Partition function of an Ising spin glass on a small-world ring

Spins σ = ±1 on sites a to k have H = −ΣJσσ′ over 15 bonds.
J = 1: ak, ef, fg, gh, hi, jk
J = −1: ab, bc, bh, bi, cd, de, fj, hj, ij
Bound ln Z at kT = 2.

Bounds are rounded outwards (lower ones down, upper ones up), and the gaps between them come from the printed numbers.

As a trial state, keep only the tree ab, bc, bi, de, ef, fj, gh, hi, hj, jk. Correlations multiply along it, with t = tanh(1/2) = 0.4621, so the other bonds' J⟨σσ⟩ are: ak via bihj, −t⁵; bh via i, t²; cd via bihjfe, t⁷; fg via jh, t³; ij via h, t². Gibbs–Bogoliubov adds (2t² + t³ − t⁵ + t⁷)/T to 11 ln 2 + 10 ln cosh(1/2), so ln Z ≥ 9.080. Retuning the tree's correlations gives 9.307, with hi moving most, to 0.85.

If a random tree contains each bond with probability ρ, then H is the mean of tree models with couplings J/ρ, and convexity bounds ln Z from above. With the two trees
ak, bc, bh, cd, ef, fj, gh, hj, ij, jk
ab, bc, bi, cd, de, fg, gh, hi, ij, jk
equally likely, ln Z ≤ 11 ln 2 + 5 ln cosh(1) + 5 ln cosh(1/2) ≤ 10.395. Over all 595 spanning trees, ρ is the effective resistance: it runs from 279/595 on hj to 481/595 on bc. That gives 10.270.

Any n sites can hold Σρ ≤ n − 1, and within that limit the best ρ evens out |J|/ρ. Taking the densest part each time, and then contracting it, gives the bonds among b, h, i, j, with Σ|J| = 5 for three tree bonds; then ab, ak, fg, fj, gh, jk, with Σ|J| = 6 for four tree bonds; then bc, cd, de, ef, with Σ|J| = 4 for three tree bonds. So ln Z ≤ 11 ln 2 + 3 ln cosh(5/6) + 4 ln cosh(3/4) + 3 ln cosh(2/3) ≤ 10.220, whatever the signs.

Splitting Z by the relative signs of some spins merges them into one, which feels the sum of their fields. Each line bounds one branch's ln Z with its own best ρ, after any constant ΣJσσ′/T among the merged spins.
g = j: field −i + k; 10 ln 2 + 2 ln cosh(3/4) + 3 ln cosh(2/3) + 4 ln cosh(1/2) ≤ 8.551
g = −j: field 2f + 2h + i − k; 10 ln 2 + 4 ln cosh(1) + 2 ln cosh(3/4) + 3 ln cosh(2/3) ≤ 9.806
g = j = b: field −a − c − h − 2i + k; 9 ln 2 + 2 ln cosh(1) + 2 ln cosh(3/4) + 4 ln cosh(1/2) ≤ 8.103
g = j = −b: field a + c + h + k; 9 ln 2 + 2 ln cosh(3/4) + 6 ln cosh(1/2) ≤ 7.476
g = −j = b: field −a − c + 2f + h − k; 9 ln 2 + ln cosh(1) + 2 ln cosh(3/4) + 3 ln cosh(2/3) + 2 ln cosh(1/2) ≤ 8.052
g = −j = −b: field a + c + 2f + 3h + 2i − k; 9 ln 2 + 2 ln cosh(3/2) + ln cosh(1) + 2 ln cosh(3/4) + 3 ln cosh(2/3) ≤ 9.522
g = j = b = a: field −c − h − 2i + 2k; −1/2 + 8 ln 2 + 3 ln cosh(1) + 4 ln cosh(1/2) ≤ 6.8270
g = j = b = −a: field −c − h − 2i; 1/2 + 8 ln 2 + 2 ln cosh(1) + 4 ln cosh(1/2) ≤ 7.3932
g = j = −b = a: field c + h + 2k; 1/2 + 8 ln 2 + ln cosh(1) + 6 ln cosh(1/2) ≤ 7.1997
g = j = −b = −a: field c + h; −1/2 + 8 ln 2 + 6 ln cosh(1/2) ≤ 5.7659
g = −j = b = a: field −c + 2f + h; −1/2 + 8 ln 2 + ln cosh(1) + 3 ln cosh(2/3) + 2 ln cosh(1/2) ≤ 6.3417
g = −j = b = −a: field −c + 2f + h − 2k; 1/2 + 8 ln 2 + 2 ln cosh(1) + 3 ln cosh(2/3) + 2 ln cosh(1/2) ≤ 7.7755
g = −j = −b = a: field c + 2f + 3h + 2i; 1/2 + 8 ln 2 + 2 ln cosh(3/2) + ln cosh(1) + 3 ln cosh(2/3) ≤ 8.8123
g = −j = −b = −a: field c + 2f + 3h + 2i − 2k; −1/2 + 8 ln 2 + 2 ln cosh(3/2) + 2 ln cosh(1) + 3 ln cosh(2/3) ≤ 8.2461
The table sums Z over these branches and those of further splits, giving each its own retuned tree for the lower bound. The spins are picked greedily for the upper bound, in an untimed search. Gaps are relative to ln Z − 11 ln 2, which by enumeration is 2.042.
spins merged | ln Z ≥ | ln Z ≤ | gap | time
gj | 9.432 | 10.057 | 31% | 0.08 s
gjb | 9.502 | 9.993 | 24% | 0.1 s
gjba | 9.583 | 9.781 | 9.7% | 0.2 s
gjbah | 9.588 | 9.760 | 8.4% | 0.2 s
gjbahi | 9.588 | 9.760 | 8.4% | 0.4 s
gjbahik | 9.588 | 9.760 | 8.4% | 0.7 s
gjbahikc | 9.606 | 9.771 | 8.1% | 1 s

Of two rings of 3 bonds, none is frustrated; of two rings of 4 bonds, none is frustrated. Enumeration gives the levels −13 (×6), −9 (×54), −7 (×84), −5 (×148), … and ln Z = 9.667. Bethe's choice ρ = 1 gives 9.426, which the bounds already show to be too low. At other temperatures, without branching, ln Z is bounded as follows.
T | tree ≥ | exact | reweighted ≤
8 | 7.70 | 7.75 | 7.81
4 | 7.98 | 8.12 | 8.32
1 | 14.65 | 14.98 | 16.20
1/2 | 27.40 | 27.79 | 30.73